Three bosons in a tilted box with two barriers, in one dimension

Three bosons (ħ = m = 1) move in the continuum between hard walls at x = ±5, in the potential v(x) = χ[−1.75, −1.25] + 0.05x + 4χ[1.25, 1.75], where χ is 1 on its interval and 0 elsewhere. They have the softened dipolar repulsion w(r) = 0.5/(r² + 1)^(3/2). E is the lowest level, and E′ the second level.

Bounds, including those on one-particle levels and Onsager's cost, are rounded outwards (lower ones down, upper ones up). Tabulated gaps come from the printed numbers.

The lowest one-particle levels are:
orbital | free wavenumber | energy to first order in v | certified at least
1 | (1/10)π | 0.049 + 0.396 | 0.114
2 | (1/5)π | 0.197 + 0.326 | 0.391
3 | (3/10)π | 0.444 + 0.021 | 0.538
4 | (2/5)π | 0.790 + 0.439 | 1.041
Dropping w gives E ≥ 3 × 0.114 = 0.342.

Onsager: w is positive definite, so the three particles with countercharges 0.7, 0.8 and 0.7 at −3.5, −2.25 and −0.25 have energy ≥ 0, self-terms included. In place of their repulsion, v gains 0.7w(|x + 3.5|) + 0.8w(|x + 2.25|) + 0.7w(|x + 0.25|), at a cost of ½(3 + 0.7² + 0.8² + 0.7²)w(0) + 0.56w(1.25) + 0.56w(2) + 0.49w(3.25) ≤ 1.255. The new levels give E ≥ 3 × 0.507 − 1.255 = 0.266, worse than dropping w.

A preliminary trial state gives E ≤ 0.83. Bazley's inequality w ≥ P[P(w + c)⁻¹P]⁻¹P − c holds for any projection P and shift c > 0. If P keeps the orbital products with energy under the cutoff 0.83 + 3c, all others stay at or above 0.83, and a finite matrix gives the bound. Projected singly, the pairs in the orbitals (1,1,1), even or odd under exchange, would trade means for harmonic means:
pair | number | ⟨w⟩ | 1/⟨1/(w + 0.02)⟩ − 0.02
(1,1) even | 3 | 0.208 | 0.082
First order is about 0.342 + 3 × 0.208 ≈ 0.966. The cutoff 0.89 keeps three states and gives 0.607. The best trial state's main configurations in the first eight orbitals have these uncertified weights.
orbitals | energy | in that matrix's lowest state | in the best trial state
(1,1,1) | 3 × 0.114 = 0.342 | 0.7921 | 0.7030
(1,1,2) | 2 × 0.114 + 0.391 = 0.619 | 0.2077 | 0.2337
(1,2,2) | 0.114 + 2 × 0.391 = 0.896 | left out | 0.0201
(1,1,3) | 2 × 0.114 + 0.538 = 0.766 | 0.0002 | 0.0170
(1,1,4) | 2 × 0.114 + 1.041 = 1.269 | left out | 0.0115
(1,2,3) | 0.114 + 0.391 + 0.538 = 1.043 | left out | 0.0068
(2,2,2) | 3 × 0.391 = 1.173 | left out | 0.0023
all others | – | under 0.0005 | 0.0056

Rayleigh–Ritz gives upper bounds, and gaps are relative to w's effect, 0.483.
c | cutoff | states | lower | upper | gap | time
0.02 | 0.89 | 3 | 0.60 | 0.87 | 56% | 30 ms
0.15 | 1.28 | 8 | 0.759 | 0.836 | 16% | 30 ms
0.5 | 2.33 | 21 | 0.808 | 0.830 | 4.6% | 30 ms
1 | 3.83 | 51 | 0.8210 | 0.8261 | 1.1% | 30 ms
2 | 6.83 | 130 | 0.82418 | 0.82519 | 0.21% | 50 ms
5 | 15.83 | 489 | 0.82484 | 0.82497 | 0.027% | 0.13 s
10 | 30.83 | 1359 | 0.824869 | 0.824957 | 0.018% | 1.0 s
At the fixed cutoff 15.83, c = 0.25 gives 0.82449, c = 2.5 gives 0.82481, c = 5 gives 0.82484 and c = 5.5 gives only the omitted states' 15.83 − 3 × 5.5 = −0.67. Altogether 0.824869 ≤ E ≤ 0.824957. Even without w, the enclosures of the orbital energies would leave a gap of 4.6×10⁻⁵.

The same method encloses the other states.
state | bound without w | main orbitals and weight | lower | upper | minus E
second level | 0.619 | (1,1,3), 79% | 0.948750 | 0.948832 | [0.123793, 0.123963]
third level | 0.766 | (1,1,2), 36% | 1.19776 | 1.19788 | [0.372803, 0.373011]

Other repulsions give:
w | E | E′ − E
0.05/(r² + 1)^(3/2) | [0.40480, 0.40486] | [0.27116, 0.27131]
0.125/(r² + 1)^(3/2) | [0.48975, 0.48982] | [0.26513, 0.26531]
0.25/(r² + 1)^(3/2) | [0.61606, 0.61615] | [0.23126, 0.23147]
0.75/(r² + 1)^(3/2) | [0.97746, 0.97762] | [0.07166, 0.07193]